Power iteration with two-sided bounds for two bosons and an impurity on the complete graph of five sites

The bonds ⟨ij⟩ are 1–2, 1–3, 1–4, 1–5, 2–3, 2–4, 2–5, 3–4, 3–5, 4–5. Two bosons hop with amplitude −t and an impurity with −t′. Two bosons on one site have energy U, and each boson on the impurity's site adds V. Enclose the lowest eigenvalue E₀ for
  (a) t = 2; t′ = 1; U = −2; V = 6
  (b) t = 1; t′ = 1; U = 8; V = 2
  (c) t = 3; t′ = 4; U = 4; V = −2
  (d) t = 1; t′ = 3; U = 8; V = −1

Bounds are rounded outwards (lower ones down, upper ones up). Percentages come from the rounded numbers as printed.

(a) Let ψ depend on the particles' sites, in the order named. No off-diagonal element is positive, so by Perron–Frobenius some ground state is nonnegative and has every symmetry. Up to the site permutations (1 2 3 4 5) and (1 2), and exchanging the bosons, the amplitudes (with their weights) are ψ₁ on [1,1,1] (5), ψ₂ on [1,1,2] (20), ψ₃ on [1,2,1] (40), ψ₄ on [1,2,3] (60). The weight w counts the configurations that share an amplitude. H is symmetric for the squared norm Σ wψ², and ⟨H⟩ = Σ wψ(Hψ)/Σ wψ². On the amplitudes, H acts as
  (Hψ)₁ = 10ψ₁ − 4ψ₂ − 16ψ₃
  (Hψ)₂ = −ψ₁ − 5ψ₂ − 4ψ₃ − 12ψ₄
  (Hψ)₃ = −2ψ₁ − 2ψ₂ − ψ₃ − 9ψ₄
  (Hψ)₄ = −4ψ₂ − 6ψ₃ − 10ψ₄

For any positive ψ, E₀ lies between the least and the greatest ratio Hψ/ψ (Collatz–Wielandt), taken entry by entry. A well-chosen constant minus H amplifies the ground state. Apply 5 − H repeatedly, removing common factors. Each row gives valid bounds, rounded outwards, with the first entry that sets each, and the best are kept:
ψ | Hψ | least ratio | greatest ratio
(1, 1, 1, 1) | (−10, −22, −14, −20) | −22.0000 (ψ₂) | −10.0000 (ψ₁)
(15, 27, 19, 25) | (−262, −526, −328, −472) | −19.4815 (ψ₂) | −17.2631 (ψ₃)
(337, 661, 423, 597) | (−6042, −12498, −7792, −11152) | −18.9078 (ψ₂) | −17.9287 (ψ₁)
The last ψ has ⟨H⟩ = −706709610/37847965 ≤ −18.6723.

Hence −18.9078 ≤ E₀ ≤ −18.6723, a gap of 1.4% of the trial energy's depth below the best unsymmetrized configuration (at −2). Numerically (uncertified) E₀ ≈ −18.6741, so the lower bound has over 99% of the slack.

(b) Now
  (Hψ)₁ = 12ψ₁ − 4ψ₂ − 8ψ₃
  (Hψ)₂ = −ψ₁ + 5ψ₂ − 2ψ₃ − 6ψ₄
  (Hψ)₃ = −ψ₁ − ψ₂ − 2ψ₃ − 6ψ₄
  (Hψ)₄ = −2ψ₂ − 4ψ₃ − 6ψ₄

Apply 9 − H repeatedly:
ψ | Hψ | least ratio | greatest ratio
(1, 1, 1, 1) | (0, −4, −10, −12) | −12.0000 (ψ₄) | 0.0000 (ψ₁)
(9, 13, 19, 21) | (−96, −108, −186, −228) | −10.8572 (ψ₄) | −8.3076 (ψ₂)
(59, 75, 119, 139) | (−544, −756, −1206, −1460) | −10.5036 (ψ₄) | −9.2203 (ψ₁)
The last ψ has ⟨H⟩ = (−160480 − 1134000 − 5740560 − 12176400)/(17405 + 112500 + 566440 + 1159260) ≤ −10.3531.

Hence −10.5036 ≤ E₀ ≤ −10.3531, a gap of 1.5% of the trial energy's depth below the best unsymmetrized configuration (at 0). Numerically E₀ ≈ −10.3568, so the lower bound has 98% of the slack.

(c) Now
  (Hψ)₁ = −16ψ₂ − 24ψ₃
  (Hψ)₂ = −4ψ₁ − 8ψ₂ − 6ψ₃ − 18ψ₄
  (Hψ)₃ = −3ψ₁ − 3ψ₂ − 15ψ₃ − 21ψ₄
  (Hψ)₄ = −6ψ₂ − 14ψ₃ − 20ψ₄

Apply −2 − H repeatedly:
ψ | Hψ | least ratio | greatest ratio
(1, 1, 1, 1) | (−40, −36, −42, −40) | −42.0000 (ψ₃) | −36.0000 (ψ₂)
(19, 17, 20, 19) | (−752, −674, −807, −762) | −40.3500 (ψ₃) | −39.5789 (ψ₁)
(714, 640, 767, 724) | (−28648, −25610, −30771, −29058) | −40.1354 (ψ₄) | −40.0156 (ψ₂)
The last ψ has ⟨H⟩ = −2636415160/65723100 ≤ −40.1139.

Hence −40.1354 ≤ E₀ ≤ −40.1139, a gap of 0.056% of the trial energy's depth below the best unsymmetrized configuration (at −2). Numerically E₀ ≈ −40.1140, so the lower bound has over 99% of the slack.

(d) Now
  (Hψ)₁ = 6ψ₁ − 12ψ₂ − 8ψ₃
  (Hψ)₂ = −3ψ₁ − ψ₂ − 2ψ₃ − 6ψ₄
  (Hψ)₃ = −ψ₁ − ψ₂ − 7ψ₃ − 12ψ₄
  (Hψ)₄ = −2ψ₂ − 8ψ₃ − 10ψ₄

Apply 1 − H repeatedly:
ψ | Hψ | least ratio | greatest ratio
(1, 1, 1, 1) | (−14, −12, −21, −20) | −21.0000 (ψ₃) | −12.0000 (ψ₂)
(15, 13, 22, 21) | (−242, −228, −434, −412) | −19.7273 (ψ₃) | −16.1333 (ψ₁)
(257, 241, 456, 433) | (−4998, −4522, −8886, −8460) | −19.5382 (ψ₄) | −18.7634 (ψ₂)
The last ψ has ⟨H⟩ = −410089910/21058645 ≤ −19.4737.

Hence −19.5382 ≤ E₀ ≤ −19.4737, a gap of 0.35% of the trial energy's depth below the best unsymmetrized configuration (at −1). Numerically E₀ ≈ −19.4754, so the lower bound has 97% of the slack.